A lower bound worked in full for thiazyl fluoride (FSN) with N–S–F at 180°, (4e, 3o)

The model geometry is Cs, with these bond lengths in Å: N–S 1.45; S–F 1.67. Angle: F–S–N 116°. From there the angle N–S–F is set to 180°. H is the Coulomb Hamiltonian of 4 electrons in the 3 natural orbitals of a ¹A′ CASSCF/def2-SVP solution, with 14 inner orbitals (12 a′, 2 a″) kept full.

Orbitals (Cs labels; main atomic weights):
1 (a′): mainly s; S 3s 44%, N 2s 36%
2 (a″): π(N–S); N 2p 50%, S 3p 47%
3 (a″): π*(N–S); N 2p 50%, S 3p 47%

With E_pq = Σ_σ a†_pσ a_qσ, and leaving out the constant energy of the nuclei and inner orbitals, H = Σ h_pq E_pq + ½ Σ (pq|rs)(E_pq E_rs − δ_qr E_ps). The integrals below, rounded to whole millihartrees (mEh), define this finite model, whose lower bounds say nothing about the continuum. Those not related to them by permutation symmetry are zero.
h₁₁ = −1918, h₂₂ = −1803, h₃₃ = −1526, h₂₃ = −89
(11|11) = 434, (22|22) = 466, (33|33) = 487, (11|22) = 420, (11|33) = 439, (22|33) = 464
(12|12) = 45, (13|13) = 76, (23|23) = 148
(11|23) = 17, (12|13) = −3, (22|23) = 55, (23|33) = 66

Enclose its lowest singlet energy E by a trial state and a certificate short enough to check.

Energy bounds are rounded outwards (lower ones down, upper ones up), and floors on eigenvalues are rounded down. Gaps come from the printed energies.

The determinant Φ with occupations |220⟩ has E₀ = 2h₁₁ + 2h₂₂ + (11|11) + (22|22) + 4(11|22) − 2(12|12) = −4952. These orthogonal functions have its spin:
E₃₂²Φ/2, with coupling to Φ (23|23) = 148, lies −2h₂₂ + 2h₃₃ − (22|22) + (33|33) − 4(11|22) + 4(11|33) + 2(12|12) − 2(13|13) = 589 above it
E₃₁²Φ/2, with coupling to Φ (13|13) = 76, lies −2h₁₁ + 2h₃₃ − (11|11) + (33|33) − 4(11|22) + 4(22|33) + 2(12|12) − 2(23|23) = 807 above it
On Φ and these, H − E₀ has the lower triangle [0; 148, 589; 76, 45, 807]. The coefficients 1, −0.23, −0.08 give E ≤ −4952 − 42.2611/1.0593 ≤ −4991.89. Full CI, which is numerically exact, gives E ≤ −4991.901, so the correlation energy E₀ − E is 39.901 mEh.

On 4 electrons, H is a sum over pairs of K = (h + h′)/3 + v, where h and h′ act on the pair's two electrons and v is their repulsion. A singlet has on average 3 singlet and 3 triplet pairs. Each costs at least K's lowest eigenvalue for its spin (the D condition). The normalized pair 11 has 2×(−1918)/3 + 434 = −844.7, and 12 has (−1918 − 1803)/3 + 420 ± 45. Here are K's blocks, as rounded lower triangles, each with a floor on its eigenvalues that was proved by exact elimination.
Singlet 11, 22, 23, 33: [−844.7; 45.0, −736.0; −4.2, 35.8, −497.7; 76.0, 148.0, 51.4, −530.3] ≥ −865.0
Singlet 12, 13: [−775.3; −15.7, −633.0] ≥ −777.1
Triplet 12, 13: [−865.3; −9.7, −785.0] ≥ −866.5
Triplet 23: at least −793.7
So E ≥ −3×865.0 − 3×866.5 = −5194.5, a gap of 508% of the correlation energy.

Holes give the Q condition. The full shell has the Fock elements F₁₁ = −1918 + 434 + 2×420 − 45 + 2×439 − 76 = 113, F₂₂ = −1803 + 466 + 2×420 − 45 + 2×464 − 148 = 238, F₃₃ = −1526 + 487 + 2×439 − 76 + 2×464 − 148 = 543 and F₂₃ = 69, and the energy tr(h + F) = −4353. Its 2 holes have −F for h and the same repulsion, and form one singlet pair.
Singlet 11, 22, 23, 33: [208.00; 45.00, −10.00; −4.24, −19.80, −169.00; 76.00, 148.00, −4.24, −599.00] ≥ −638.91
Singlet 12, 13: [114.00; −55.00, −141.00] ≥ −152.36
So E ≥ −4353 − 638.91 = −4991.91, which is exact but for rounding, since any state of one pair is allowed.